A strict-correlation bound on the ground state of four electrons hopping on 9 sites of a square lattice

A finite lattice model has four spin-½ electrons, at most two per site. The sites are A (0,0), B (0,1), C (1,1), D (0,2), E (1,2), F (2,2), G (0,3), H (1,3), J (2,3):

  A
  B C
  D E F
  G H J

The gate-screened pair energy 100(1/r − 1/√(r² + 4)) is rounded to w = 55, 30, 15, 11, 6, 6, 5, 3 at squared distances r² = 1, 2, 4, 5, 8, 9, 10, 13. A pair on one site has w = 110. An attraction −w to G (−110 on the site itself) gives the rounded site energies v = A −6, B −15, C −11, D −55, E −30, F −11, G −110, H −55, J −15. With n_i counting the particles on site i, the Hamiltonian is Ĥ = T + Σ v_i n_i + W, where W is the total repulsion and T hops with amplitude −t = −15 along the bonds AB, BC, BD, CE, DE, DG, EF, EH, FJ, GH, HJ. E₀ is its lowest eigenvalue.

Bounds are rounded outwards (lower ones down, upper ones up). Gaps come from the printed numbers.

The pair energies are
    A   B   C   D   E   F   G   H   J
A 110  55  30  15  11   6   6   5   3
B     110  55  55  30  11  15  11   6
C         110  30  55  30  11  15  11
D             110  55  15  55  30  11
E                 110  55  30  55  30
F                     110  11  30  55
G                         110  55  15
H                             110  55
J                                 110

Upper bounds. Without hopping, the best configuration (list of occupied sites) is AFGG, with repulsion 6 + 6 + 6 + 11 + 11 + 110 = 150 and site energy −237, so E₀ ≤ −87. A trial vector from diagonalizing 1296 states of least |S_z| gives E₀ ≤ −148.53, with ⟨n⟩ = A 0.66, B 0.29, C 0.07, D 0.30, E 0.13, F 0.44, G 1.42, H 0.24, J 0.45. Gaps are relative to the 61.53 that hopping gains.

Lower bounds. For any potential u, Ĥ = (T + Σ (v_i + u_i) n_i) + (W − Σ u_i n_i). The first part describes free fermions, and is at least the sum of its lowest filled levels, which are rounded down here. The second is classical, and is at least its minimum over the 414 configurations.
1. Take u = 0. The filled levels sum to −2·118.14 − 2·67.56 = −371.40. The classical minimum is 76, at ACGJ. So E₀ ≥ −295.40 (gap 239%).
2. Take u = −v, which leaves bare hopping. The filled levels sum to −2·40.59 − 2·24.04 = −129.26. The classical minimum is 150 − 237 = −87, at AFGG. So E₀ ≥ −216.26 (gap 110%).
3. Take the mean field of the trial occupations, Σ_{j≠i} w_ij ⟨n_j⟩ + 55⟨n_i⟩, rounded and shifted: u = (0, 34, 19, 74, 63, 19, 58, 79, 21). The filled levels sum to −2·58.39 − 2·19.50 = −155.78. The classical minimum is 101 − 172 = −71, at ADFH. So E₀ ≥ −226.78 (gap 127%).
4. Maximize over u, which is Kohn–Sham theory with the strictly correlated functional, and round: u = (0, 28, 28, 63, 53, 14, 90, 66, 17). The filled levels sum to −2·36.47 − 2·18.43 = −109.80. The classical minimum is 105 − 170 = −65, at ADGJ (tied with AEGJ, BFGH and CDGJ). So E₀ ≥ −174.80 (gap 43%).

Before u is rounded, mixtures of the free ground states and of the classical minima share one density, A 0.52, B 0.41, C 0.07, D 0.42, E 0.17, F 0.41, G 1.00, H 0.41, J 0.59 (uncertified). The gap of 26.27 has two sources: the trial vector lies 6.79 above step 4's sum of levels and 19.48 above its classical minimum. Eight of the vector's likeliest configurations are
configuration | repulsion W | Σu | W − Σu above its minimum | probability
AFGG | 6 + 6 + 6 + 11 + 11 + 110 = 150 | 194 | 21 | 0.124
AGGJ | 6 + 6 + 3 + 110 + 15 + 15 = 155 | 197 | 23 | 0.111
ADGJ | 15 + 6 + 3 + 55 + 11 + 15 = 105 | 170 | 0 | 0.095
ADFG | 15 + 6 + 6 + 15 + 55 + 11 = 108 | 167 | 6 | 0.075
BFGG | 11 + 15 + 15 + 11 + 11 + 110 = 173 | 222 | 16 | 0.065
BGGJ | 15 + 15 + 6 + 110 + 15 + 15 = 176 | 225 | 16 | 0.063
AFGH | 6 + 6 + 5 + 11 + 30 + 55 = 113 | 170 | 8 | 0.054
BFGH | 11 + 15 + 11 + 11 + 30 + 55 = 133 | 198 | 0 | 0.032

Changing the hopping, with u optimized anew and each gap relative to that hopping's gain:
t | E₀ ≥, with u = 0 | E₀ ≥, best u | E₀ ≤ | gap
1 | −254.3 | −88.273 | −88.028 | 24%
3 | −255.9 | −95.20 | −92.91 | 39%
10 | −273.9 | −139.33 | −121.72 | 51%
15 | −295.4 | −174.80 | −148.53 | 43%
30 | −381.0 | −284.63 | −244.92 | 25%
100 | −921.2 | −859.93 | −797.38 | 8.8%